Sums of squares for the frustrated Ising chain in a tilted field

Each site n ∈ ℤ has a spin ½, with Pauli matrices Xₙ, Yₙ, Zₙ, and

H = Σₙ [XₙXₙ₊₁ + XₙXₙ₊₂ − 2 Zₙ − Xₙ].

Bound the ground-state energy per site, e, by writing H as a constant plus squares.

Bounds are rounded outwards (lower ones down, upper ones up), but values after ≈ are rounded to the nearest. Gaps come from the printed numbers, unless stated otherwise.

Term by term, e ≥ −5. Anticommuting terms do better: (X₁X₂ − 2Z₁)² = 5, which leaves −X₁ and X₁X₃, so e ≥ −√5 − 1 − 1 ≥ −4.237.

A square A†A has a nonnegative mean, and a Pauli string's lies in [−1, 1]. Write ≃ for equality once summed over translates.
A = 3 − 12X₁ − 10iY₁ − 4X₂ − 5X₃ has A†A = 294 − 72X₁ − 240Z₁ − 24X₂ − 30X₃ + 96X₁X₂ + 40X₂X₃ + 120X₁X₃ ≃ 294 − 126X₁ − 240Z₁ + 136X₁X₂ + 120X₁X₃.
The summand of H is then ≃ (1/126) A†A − 7/3 − (2/21) Z₁ − (5/63) X₁X₂ + (1/21) X₁X₃, so e ≥ −7/3 − 2/21 − 5/63 − 1/21 = −23/9 ≈ −2.5556.

A better choice:
B = 9 − 3X₃ − 6Z₃ + 3X₂X₃ − X₃X₄ + 11X₁X₃ + 8iY₁X₃ has B†B = 321 − 66X₁ − 176Z₁ − 18X₂ − 54X₃ − 108Z₃ + 6X₄ + 66X₁X₂ + 54X₂X₃ − 18X₃X₄ + 198X₁X₃ + 96Y₁Y₃ − 6X₂X₄ − 22X₁X₄ ≃ 321 − 132X₁ − 284Z₁ + 102X₁X₂ + 192X₁X₃ + 96Y₁Y₃ − 22X₁X₄.
C = 11 − 3X₃ − 10Z₃ + 2X₂X₃ + 3X₃X₄ − 2Y₁Y₃ + 3X₃X₅ has C†C = 256 − 12X₂ − 66X₃ − 220Z₃ − 18X₄ − 18X₅ + 44X₂X₃ + 66X₃X₄ + 18X₄X₅ − 44Y₁Y₃ + 12X₂X₄ + 66X₃X₅ + 12X₂X₅ ≃ 256 − 114X₁ − 220Z₁ + 128X₁X₂ + 78X₁X₃ − 44Y₁Y₃ + 12X₁X₄.
The summand of H is then ≃ 0.00262 B†B + 0.00571 C†C − 2.30278 − 0.00322 X₁ + 0.00028 Z₁ + 0.00188 X₁X₂ + 0.05158 X₁X₃ − 0.00028 Y₁Y₃ − 0.01088 X₁X₄, so e ≥ −2.3709, after subtracting the sizes of the leftover strings.

Matrix-product states of bond dimension χ give e ≤ −2.212 (χ = 2), −2.2649 (χ = 4) and −2.2650 (χ = 8 to 32). From its unrounded means, the best has ⟨B†B⟩ = 12 and ⟨C†C⟩ = 3.06. With their weights these contribute 0.031 + 0.017 = 0.048 to its excess of about 0.106 over −2.3709, and the leftover strings the rest. The best product state found has −2.0872, which puts the correlation energy at about 0.1778. Gaps to −2.2650 below are fractions of that.

A semidefinite program finds the best squares built from all strings, of limited length, in a window of sites, with leftover terms of H bounded by their size:

most factors | most sites spanned | window | strings | e ≥ | gap | time
1 | 1 | 4 | 13 | −2.345 | 45% | 0.02 s
1 | 1 | 12 | 37 | −2.281 | 9.0% | 0.04 s
2 | 2 | 4 | 40 | −2.334 | 39% | 0.04 s
2 | 2 | 10 | 112 | −2.2732 | 4.6% | 0.5 s
2 | 3 | 6 | 100 | −2.278 | 7.3% | 0.3 s
3 | 3 | 4 | 112 | −2.329 | 36% | 0.2 s
3 | 3 | 6 | 208 | −2.277 | 6.7% | 4 s
2 | 3 | 10 | 184 | −2.2673 | 1.3% | 4 s

So −2.2673 ≤ e ≤ −2.2650. The lower bound comes from the row (2, 3, 10), by a separate certificate that is not printed. The row (2, 2, 10) falls from −2.2732 to −2.311 when the squares may not use Yₙ anywhere, −2.307 without Xₙ, −2.276 without the identity, −2.2747 without YₙZₙ₊₁, −2.2747 without ZₙYₙ₊₁ and −2.2736 without Zₙ. Dropping ZₙXₙ₊₁ or XₙZₙ₊₁ alone widens its unrounded gap by under 2%. Other strings, which it uses no more than these, were not tested.

uncertified mean | best row's optimum | trial state
XₙXₙ₊₁ | −0.112 | −0.109
XₙXₙ₊₂ | −0.192 | −0.183
Zₙ | 0.910 | 0.914
Xₙ | 0.144 | 0.145
YₙYₙ₊₂ | 0.193 | 0.193
XₙXₙ₊₃ | 0.132 | 0.116